An off-centre donor in a parabolic wire

The confinement has ω_x = 1 and ω_y = 1. In effective atomic units and without spin, H = ½p² + ½(x − 0.5)² + ½y² − 1/r. Enclose E, the lowest level with even parity under y → −y and odd parity under z → −z, in the 3D continuum.

Bounds, including intermediate ones, are rounded outwards (lower ones down, upper ones up), and each ε up to which W ≥ 0 is proved is rounded down. Gaps and percentages come from the printed numbers.

Expanded, H = H₀ − 1/r with H₀ = ½p² + ½ρ² − ½x + 0.125, where ρ² = x² + y². Its normal modes have Ω = 1 along x; Ω = 1 along y, and motion along z is free. So its spectrum in the sector starts at E₀ = 1.

Dropping the harmonic terms leaves the Coulomb level n = 2, so E ≥ −1/8. Giving 0.215p² to the attraction puts its level n = 2 at −0.125/0.43. Then H₀ − 0.215p² starts at 1·√0.57 ≥ 0.7549. Together, E ≥ 0.4642. From above, the trial function r e^(−λr) with nℓ, abs(m) = 2p, 0 has ⟨H⟩ = 0.5λ² − 0.5λ + 0.125 + 1.5/λ², and λ = 1.5 gives E ≤ 1.1667.

To prove E ≥ ε, show that H − ε has no negative eigenvalue. For a share t of the kinetic energy, write H − ε = [t(p² + λ²)/2 − 1/r] + W. The bracket is diagonal in the Sturmians, which are Coulomb functions with the common exponent λ and ⟨1/r⟩ = 1. Its entries are tλn − 1, with n = radial nodes + ℓ + 1, so only the first few are negative. If W ≥ 0, then W ≥ WP(PWP)⁻¹PW for any projector P (Aronszajn), and with P on a few Sturmians that leaves a finite matrix. For one function φ, with w = ⟨s, Wφ⟩ on each Sturmian s, the determinant changes sign, so that one negative eigenvalue is lifted, if ⟨φ, Wφ⟩ + Σw²/(tλn − 1) < 0. Sturmians left out of a table have w = 0.

Take t = 0.21, λ = 1.8 and ε = 0.52. Then H₀ − 0.105p² starts at 1·√0.79 ≥ 0.88881. That is at least ε + tλ²/2 = 0.8602, so W ≥ 0. For the single Sturmian φ with nℓ, abs(m) = 2p, 0,
  Wφ = [2.844/r − 2.015 + ½ρ² − ½x]φ.
The table has each operator's element between s and φ at λ = 1. By scaling, w is their sum with the weights −2.015/1.8 ≈ −1.1194, 0.5/1.8³ ≈ 0.085734 and −0.5/1.8² ≈ −0.15432, plus 2.844 for s = φ.
s (nℓ, abs(m)) | overlap | ρ² | x | w | tλn − 1 | w²/(tλn − 1)
2p, 0 | 2 | 6 | 0 | 1.120 | −0.244 | −5.141
3p, 0 | −1 | −9 | 0 | 0.3478 | 0.134 | 0.9027
3d, 1 | 0 | 0 | −3 | 0.4630 | 0.134 | 1.600
4p, 0 | 0 | 9√10/5 | 0 | 0.4880 | 0.512 | 0.4651
4d, 1 | 0 | 0 | √6/2 | −0.1890 | 0.512 | 0.06977
4f, 0 | 0 | −12√10/5 | 0 | −0.6507 | 0.512 | 0.8270
5p, 0 | 0 | −3√5/5 | 0 | −0.1150 | 0.89 | 0.01486
5f, 0 | 0 | 6√5/5 | 0 | 0.2300 | 0.89 | 0.05944
The last column and ⟨φ, Wφ⟩ = 1.120 add up to −0.082 < 0. That lifts the bracket's only negative entry, so E ≥ 0.52.

A mixture φ = Σ c·s does better, at t = 0.25, λ = 1.5 and ε = 0.58. Then H₀ − 0.125p² starts at 1·√0.75 ≥ 0.86602. That covers ε + tλ²/2 = 0.86125. With ⟨X⟩ for ⟨s, Xφ⟩ at λ = 1.5,
  w = ⟨s, Wφ⟩ = 1.125·n·c − 1.58⟨1⟩ + 0.5⟨ρ²⟩ − 0.5⟨x⟩.
s (nℓ, abs(m)) | c | ⟨1⟩ | ⟨ρ²⟩ | ⟨x⟩ | w | tλn − 1 | w²/(tλn − 1)
2p, 0 | 10 | 12.667 | 15.111 | 1.3333 | 9.375 | −0.25 | −351.6
3p, 0 | 1 | −4.6667 | −19.556 | −2.0000 | 1.970 | 0.125 | 31.05
3d, 1 | −1 | −2.0000 | −7.1111 | −11.333 | 1.896 | 0.125 | 28.76
4p, 0 | 0 | −1.054 | 8.433 | 1.265 | 5.249 | 0.5 | 55.10
4d, 1 | 0 | 0.8165 | 8.709 | 2.722 | 1.703 | 0.5 | 5.800
4f, 2 | 0 | 0 | 0 | 2.177 | −1.089 | 0.5 | 2.372
4f, 0 | 0 | 0 | −16.865 | −1.6865 | −7.589 | 0.5 | 115.2
5p, 0 | 0 | 0 | 0.7950 | −0.2981 | 0.5466 | 0.875 | 0.34
5d, 1 | 0 | 0 | −4.655 | 1.018 | −2.837 | 0.875 | 9.198
5f, 2 | 0 | 0 | 0 | −0.7698 | 0.3849 | 0.875 | 0.17
5f, 0 | 0 | 0 | 2.385 | 0.5963 | 0.8944 | 0.875 | 0.91
5g, 1 | 0 | 0 | 4.751 | 0 | 2.376 | 0.875 | 6.452
6p, 0 | 0 | 0 | −1.0517 | 0 | −0.5259 | 1.25 | 0.22
6d, 1 | 0 | 0 | 0.9503 | 0 | 0.4752 | 1.25 | 0.18
6f, 0 | 0 | 0 | 1.6865 | 0 | 0.8433 | 1.25 | 0.57
6g, 1 | 0 | 0 | −1.5025 | 0 | −0.7513 | 1.25 | 0.45
Here Σ cw = 93.82 and the last column sums to −94.83. Their total is negative, so E ≥ 0.58.

Now P takes all Sturmians with n ≤ N. The upper bound is Rayleigh–Ritz's in the same shells, with its own λ, and both are checked in interval arithmetic.
N | functions | λ | t | lower | upper | gap/binding | seconds, given λ
2 | 1 | 1.7 | 0.23 | 0.54 | 1.17 | 2.2 | 0.01
3 | 3 | 1.3 | 0.3 | 0.58 | 0.99 | 1.4 | 0.01
4 | 7 | 2 | 0.152 | 0.61 | 0.85 | 0.84 | 0.02
6 | 22 | 2 | 0.133 | 0.664 | 0.758 | 0.33 | 0.02
8 | 50 | 2 | 0.123 | 0.689 | 0.730 | 0.14 | 0.04
11 | 125 | 2.5 | 0.08 | 0.7062 | 0.7186 | 0.044 | 0.07
15 | 308 | 2.5 | 0.078 | 0.7129 | 0.7154 | 0.0088 | 0.3
18 | 525 | 2.5 | 0.078 | 0.71424 | 0.71496 | 0.0025 | 0.9
The binding energy obeys 0.28504 ≤ E₀ − E ≤ 0.28576, and relative gaps use its lower end. The earlier lower bounds fall short of the best upper one by 295% (free atom), 88% (shared kinetic energy), 68% (one-function projection) and 47% (mixture).

Keeping only the lowest angular momenta, at N = 15 and the same λ, with t searched afresh:
max ℓ | its weight in ψ at N = 18 (uncertified) | lower | upper
1 | 0.6770 | 0.48 | 1.07
2 | 0.0601 | 0.56 | 0.95
3 | 0.1714 | 0.622 | 0.82
4 | 0.0244 | 0.646 | 0.782
5 | 0.0412 | 0.667 | 0.751

At N = 15 and λ = 2.5, a small t leaves more Sturmians with tλn < 1, and a large t makes W ≥ 0 fail sooner:
t | 1/(tλ) | W ≥ 0 is proved up to ε = | lower
0.008 | 50.0 | 0.9709 | none found
0.02 | 20.0 | 0.9274 | none found
0.04 | 10.0 | 0.8547 | 0.698
0.078 | 5.13 | 0.7164 | 0.7129
0.15 | 2.67 | 0.4532 | 0.453

The best Ritz function's moments (uncertified), with the first trial's in brackets, are ⟨1/r⟩ ≈ 0.462 (0.750), ⟨x²⟩ ≈ 0.685 (0.667), ⟨y²⟩ ≈ 0.476 (0.667), ⟨z²⟩ ≈ 7.44 (2.00) and ⟨x⟩ ≈ 0.452 (0).

Other levels, bounded the same way:
sector | level | lower | upper | level − E ≥ | ≤
even in y, even in z | 1 | 0.04264 | 0.04265 | −0.67232 | −0.67159
odd in y, even in z | 1 | 1.42692 | 1.42699 | 0.71196 | 0.71275
odd in y, odd in z | 1 | 1.754 | 1.765 | 1.039 | 1.051

Varying the offset, which leaves E₀ the same:
offset | binding at least | at most
0.05 | 0.2970 | 0.2991
0.3 | 0.2925 | 0.2946
0.5 | 0.28504 | 0.28576
0.65 | 0.2767 | 0.2795